Temple's bound for an excited level of H₈⁷⁺ as a piece of the square lattice

Nuclei 1–8, each of charge 1, are fixed in the xy plane at (0,0), (1,0), (1,1), (1,2), (2,0), (2,1), (2,2) and (3,2), in units of 1.5. An electron in ℝ³, at distances r₁, …, r₈ from them, has H = −½Δ − 1/r₁ − … − 1/r₈ in atomic units. We enclose the lowest level E that transforms like x under C₂h, about the centroid, from a trial function's mean ⟨H⟩ and variance σ².

Bounds are rounded outwards (lower ones down, upper ones up), and gaps come from the printed numbers. Each basis's ⟨H⟩ and Eckart's numerator are rounded up, and ρ and Eckart's denominator down.

The point group C₂h makes the sites within {1,8}, {2,7}, {3,6} and {4,5} equivalent. The distances, which the sums use unrounded, are
site | to 1 | to 2 | to 3 | to 4 | to 5 | to 6 | to 7 | to 8 | others' charge/distance, summed
1 | 0 | 1.5 | 2.12 | 3.35 | 3 | 3.35 | 4.24 | 5.41 | 2.49
2 | 1.5 | 0 | 1.5 | 3 | 1.5 | 2.12 | 3.35 | 4.24 | 3.34
3 | 2.12 | 1.5 | 0 | 1.5 | 2.12 | 1.5 | 2.12 | 3.35 | 3.71
4 | 3.35 | 3 | 1.5 | 0 | 3.35 | 2.12 | 1.5 | 3 | 3.07

All trial functions below have E's symmetry. If ρ is at most the next level of that symmetry, then ⟨(H−E)(H−ρ)⟩ ≥ 0, so E ≥ ⟨H⟩ − σ²/(ρ − ⟨H⟩) once ⟨H⟩ < ρ. Birman–Schwinger with N Sturmian shells on each of the 8 sites and a bounded tail certifies these floors under the first three such levels:
N | lowest | second | third | time
2 | −5.75 | −5.64 | −5.53 | 20 ms
4 | −4.02 | −3.74 | −3.16 | 20 ms
6 | −3.80 | −3.54 | −2.70 | 70 ms
8 | −3.77 | −3.52 | −2.61 | 0.2 s
12 | −3.752 | −3.502 | −2.572 | 3.0 s
So take ρ = −3.51.

As a first trial function u, add up
−e^(−0.3rᵢ²) + 3e^(−2.5rᵢ²) for i = 1, and its negative for i = 8;
5e^(−0.3rᵢ²) + 10e^(−2.5rᵢ²) for i = 2, and its negative for i = 7;
5e^(−0.3rᵢ²) + 6e^(−2.5rᵢ²) for i = 3, and its negative for i = 6;
−e^(−0.3rᵢ²) − 3e^(−2.5rᵢ²) for i = 4, and its negative for i = 5.
With T = −½Δ and V = T − H, normalized u has ⟨T⟩ = 1.0372, ⟨V⟩ = 4.6029, ‖Tu‖² = 3.18, 2⟨Tu,Vu⟩ = 12.98 and ⟨V²⟩ = 23.63. So ⟨H⟩ is in [−3.5658, −3.5657] and σ² = ‖Hu‖² − ⟨H⟩² ≈ 3.18 − 12.98 + 23.63 − 12.71, from unrounded integrals, is at most 1.13, which gives E ≥ −3.5658 − 1.13/0.0557 ≥ −23.9.

Now give each site Gaussians with exponents 0.025×2.5ʲ, j = 0–32 for s, 0–16 for p, 0–7 for d and 2–5 for f, and keep their combinations of that symmetry; the interval integrals take 35 s. Temple uses the Ritz vector, and Lehmann's bound is Temple's maximized over the basis, which grows in j or in angular momentum, whichever gives the smaller σ². The split is the percentage of σ² within 0.08 of a site, from 0.08 to 0.8, and beyond 0.8 (uncertified).
basis | size | ⟨H⟩ | σ² ≤ | split | Temple | Lehmann | its gap/(−E)
s, j≤4 | 20 | −3.657 | 0.846 | 37/51/12 | −9.42 | −9.18 | 147%
s, j≤7 | 32 | −3.688 | 0.459 | 62/23/15 | −6.27 | −6.03 | 62%
s, j≤11 | 48 | −3.690 | 0.206 | 30/35/35 | −4.84 | −4.63 | 25%
sp, j≤11 | 144 | −3.746 | 0.0639 | 84/8/8 | −4.02 | −4.01 | 7.0%
sp, j≤16 | 204 | −3.7462 | 0.0161 | 36/30/34 | −3.815 | −3.803 | 1.5%
spd, j≤16 | 300 | −3.7476 | 0.00597 | 92/3/5 | −3.773 | −3.773 | 0.68%
spd, j≤21 | 320 | −3.74764 | 0.00103 | 55/17/28 | −3.7520 | −3.7517 | 0.11%
spd, j≤26 | 340 | −3.74764 | 0.000521 | 12/33/55 | −3.7499 | −3.7496 | 0.052%
spdf, j≤26 | 404 | −3.747684 | 9.58×10⁻⁵ | 62/17/21 | −3.74809 | −3.74805 | 0.0098%
spdf, j≤32 | 428 | −3.747684 | 4.27×10⁻⁵ | 15/38/47 | −3.74787 | −3.74783 | 0.0039%
In the last row Temple's bound is 4.27×10⁻⁵/0.238 ≈ 0.00018 under ⟨H⟩, and beats the Sturmian floor −3.752.

Raising the top exponent from 58208 to 5.7×10⁶ divides σ² by 5.8 and lifts Temple's bound by 0.021, while the unrounded ⟨H⟩ moves by 3×10⁻⁹. A missing cusp costs variance in proportion to (charge × ψ)² at the site. The best ψ has |ψ| = 0.16 at {1,8}, |ψ| = 0.50 at {2,7}, |ψ| = 0.20 at {3,6} and |ψ| = 0.24 at {4,5}, which, counting every site, predicts shares of 7%, 67%, 11% and 15%; within 0.08 of the sites, the row spd, j≤16 has 7%, 67%, 11% and 15%.

Leaving out some of the 428 functions moves the two unrounded bounds as follows:
left out | ⟨H⟩ rises by | Lehmann falls by
j>11 | 3.3×10⁻⁶ | 0.22
exponents up to 0.0625 | 1.1×10⁻⁷ | 2.3×10⁻⁶
p | 0.00095 | 0.056
d | 0.00071 | 0.016
f | 3.6×10⁻⁵ | 0.0015
those on {1,8} | 0.0025 | 0.030
those on {2,7} | 0.024 | 1.9
those on {3,6} | 0.0040 | 0.044
those on {4,5} | 0.0050 | 0.012

The second level's floor from N = 2, −5.64, is under E itself and can't serve as ρ. With ρ = −3.74 from N = 4, Temple's last gap would be 0.0056 in place of 0.00018. Lehmann's method with two levels under ρ = −2.58 gives E ≥ −3.74772. Its floor for the second level of this symmetry, with the second Ritz value, puts that level in [−3.498165, −3.498132], which is [0.249519, 0.249588] above E. By Eckart's inequality, at most (⟨H⟩ − E)/(ρ − E) ≤ 3.6×10⁻⁵/0.237 ≤ 0.00016 of the last Ritz vector's squared norm lies outside the true state. Altogether −3.74772 ≤ E ≤ −3.747684.